Lehmann's bounds on three ¹A′ levels of He₂H³⁺ (isosceles triangle with apex angle 45°, R = 1.25 bohr)

Two electrons move in the continuum around fixed nuclei: He(1) and H are each a distance R from He(2), at an angle of 45°, where R = 1.25. In atomic units Ĥ = h₁ + h₂ + 1/r₁₂, with h = −∇²/2 − 2/r_He(1) − 2/r_He(2) − 1/r_H. Energies omit the nuclear repulsion, 2/0.9567 + 2/1.25 + 4/1.25 ≈ 6.891. The point group is Cs, with He(1) at (0.60, 0, 0), He(2) at (−0.59, −0.37, 0) and H at (−0.0105, 0.74, 0). In the sector ¹A′ (totally symmetric), the levels are E₀ ≤ E₁ ≤ …, with each multiplet counted once. Enclose the lowest few together.

Energy bounds are rounded outwards (lower ones and ρ down, upper ones up), and certified gaps are rounded up. Heights above E₀ and their percentages come from the printed bounds.

The states of h below −0.93 are counted by the eigenvalues above 1 of its Birman–Schwinger kernel. Expanding that in 1518 Sturmians, with a bound on the rest, shows that eigenvalue number 15 is at most 0.957, so there are only 14: 10×a′ + 4×a″. Gaussian orbitals |i⟩ approximate those, and 6×a′ + 3×a″ more allow for correlation. Bounds on their residuals prove h ≥ Σ eᵢ|i⟩⟨i| − 0.93(1 − P), where P projects on all 23. These are the main ones used below, with their radius about the centre of charge, their mean inverse distance from each kind of centre (which shows where they sit) and their e:

orbital | √⟨r²⟩ | ⟨1/r_He(1)⟩ | ⟨1/r_He(2)⟩ | ⟨1/r_H⟩ | e
1a′ | 0.837 | 1.64 | 1.37 | 1.14 | −5.017
2a′ | 1.07 | 1.36 | 1.66 | 0.86 | −3.609
3a′ | 1.33 | 0.94 | 0.78 | 1.28 | −2.673
4a′ | 2.1 | 0.66 | 0.60 | 0.57 | −1.884
5a′ | 2.0 | 0.68 | 0.68 | 0.61 | −1.544
6a′ | 2.3 | 0.58 | 0.62 | 0.59 | −1.496

Without repulsion a configuration has its bare energy, the sum of its e. A state with an electron outside P is only known to lie above −5.017 − 0.93 = −5.947, a ceiling on every bound from these orbitals. Bazley's projection restores part of the repulsion: by Cauchy–Schwarz, 1/r₁₂ is at least the operator that is (Q r₁₂ Q)⁻¹ on a set Q of configurations and 0 elsewhere, so that replacement lowers every level.

Alone in Q, a configuration is lifted by 1/⟨r₁₂⟩, which is less than its true ⟨1/r₁₂⟩, while the others stay at their bare energies. The lowest few are:

sector | configuration | bare | ⟨r₁₂⟩ | bare + 1/⟨r₁₂⟩ | ⟨1/r₁₂⟩
¹A′ | (1a′)² | −5.017 − 5.017 = −10.034 | 1.075 | −9.10 | 1.22
¹A′ | 1a′ 2a′ | −5.017 − 3.609 = −8.626 | 0.9873 | −7.61 | 1.37
¹A′ | 1a′ 3a′ | −5.017 − 2.673 = −7.690 | 1.323 | −6.93 | 0.994
¹A′ | (2a′)² | −3.609 − 3.609 = −7.218 | 1.338 | −6.47 | 1.07
¹A′ | 1a′ 4a′ | −5.017 − 1.884 = −6.901 | 2.092 | −6.42 | 0.657
¹A′ | 1a′ 5a′ | −5.017 − 1.544 = −6.561 | 1.990 | −6.06 | 0.660
¹A′ | 1a′ 6a′ | −5.017 − 1.496 = −6.513 | 2.286 | −6.08 | 0.576

That projection supplies a ρ ≤ Eₙ. Take the lowest n Ritz functions ψ of K correlated Gaussians, with upper bounds λ and residuals r = (Ĥ − λ)ψ. If their matrix of (Ĥ − x)(Ĥ − ρ) has k negative eigenvalues, then at least k levels lie between x and ρ, so Eₙ₋ₖ > x. That is Lehmann's bound. Even with half its kinetic energy, h is certified to stay above −7.1. So with T the electrons' kinetic energy and any s > 0, Ĥ + c ≥ (T + s)/2 for c = 14.2 + s/2. Dividing the product by Ĥ + c gives a weighted bound, in which (ρ + c)μ takes the place of ‖r‖² when x is near λ, for a certified μ ≥ 2⟨r|(T + s)⁻¹|r⟩. For comparison, "one by one" estimates the gap from applying that to single functions from the top down, each taking as its ρ the better of the result for the level above and Bazley's bound on it.

¹A′ has 16·17/2 (a′⊗a′) + 7·8/2 (a″⊗a″) = 164 configurations. With Q made from the lowest orbitals:

orbitals | size of Q | E₀ ≥ | E₁ ≥ | E₂ ≥ | E₃ ≥
1 | 1 | −9.104 | −8.626 | −7.690 | −7.218
2 | 3 | −9.072 | −7.690 | −7.608 | −6.901
3 | 6 | −9.062 | −7.605 | −6.930 | −6.901
4 | 7 | −9.058 | −7.605 | −6.930 | −6.901
6 | 16 | −9.036 | −7.592 | −6.926 | −6.513
9 | 31 | −9.032 | −7.564 | −6.918 | −6.397
14 | 65 | −9.023 | −7.562 | −6.895 | −6.391
18 | 99 | −9.016 | −7.528 | −6.879 | −6.375
23 | 164 | −8.964 | −7.469 | −6.839 | −6.335

Take n = 3, ρ = −6.335, s = 2 and c = 15.2. In brackets is each Ritz value's gap to its weighted lower bound, with both rounded outwards:

K | λ₀ | λ₁ | λ₂ | seconds
12 | −8.834 (1.930) | −7.294 (2.083) | −6.639 (1.993) | 0.3
24 | −8.886 (0.200) | −7.346 (1.172) | −6.744 (1.196) | 0.6
48 | −8.906 (0.051) | −7.373 (0.161) | −6.788 (0.428) | 1.5
96 | −8.9112 (0.0094) | −7.380 (0.031) | −6.797 (0.090) | 4.5
192 | −8.9121 (0.0017) | −7.3818 (0.0057) | −6.799 (0.017) | 15
384 | −8.91225 (0.00023) | −7.38206 (0.00081) | −6.7995 (0.0025) | 62

At K = 384, the certified gaps compare with the estimates from the matrix's diagonal alone:

level | ‖r‖²/(ρ − λ) | unweighted gap | μ(ρ + c)/(ρ − λ) | weighted gap | one by one
E₀ | 0.348/2.57725 ≈ 0.14 | 0.14 | 6.20×10⁻⁵·8.865/2.57725 ≈ 0.00021 | 0.00023 | 0.00032
E₁ | 0.337/1.04706 ≈ 0.32 | 0.33 | 9.40×10⁻⁵·8.865/1.04706 ≈ 0.00080 | 0.00081 | 0.0014
E₂ | 0.245/0.4645 ≈ 0.53 | 0.53 | 0.000129·8.865/0.4645 ≈ 0.0025 | 0.0025 | 0.0025

level | leading configurations (uncertified) | best enclosure | height above E₀
E₀ | (1a′)² 97% | [−8.91248, −8.91225] | —
E₁ | 1a′ 2a′ 95% | [−7.38287, −7.38206] | [1.52938, 1.53042] (±0.034%)
E₂ | 1a′ 3a′ 93% | [−6.8020, −6.7995] | [2.11025, 2.11298] (±0.065%)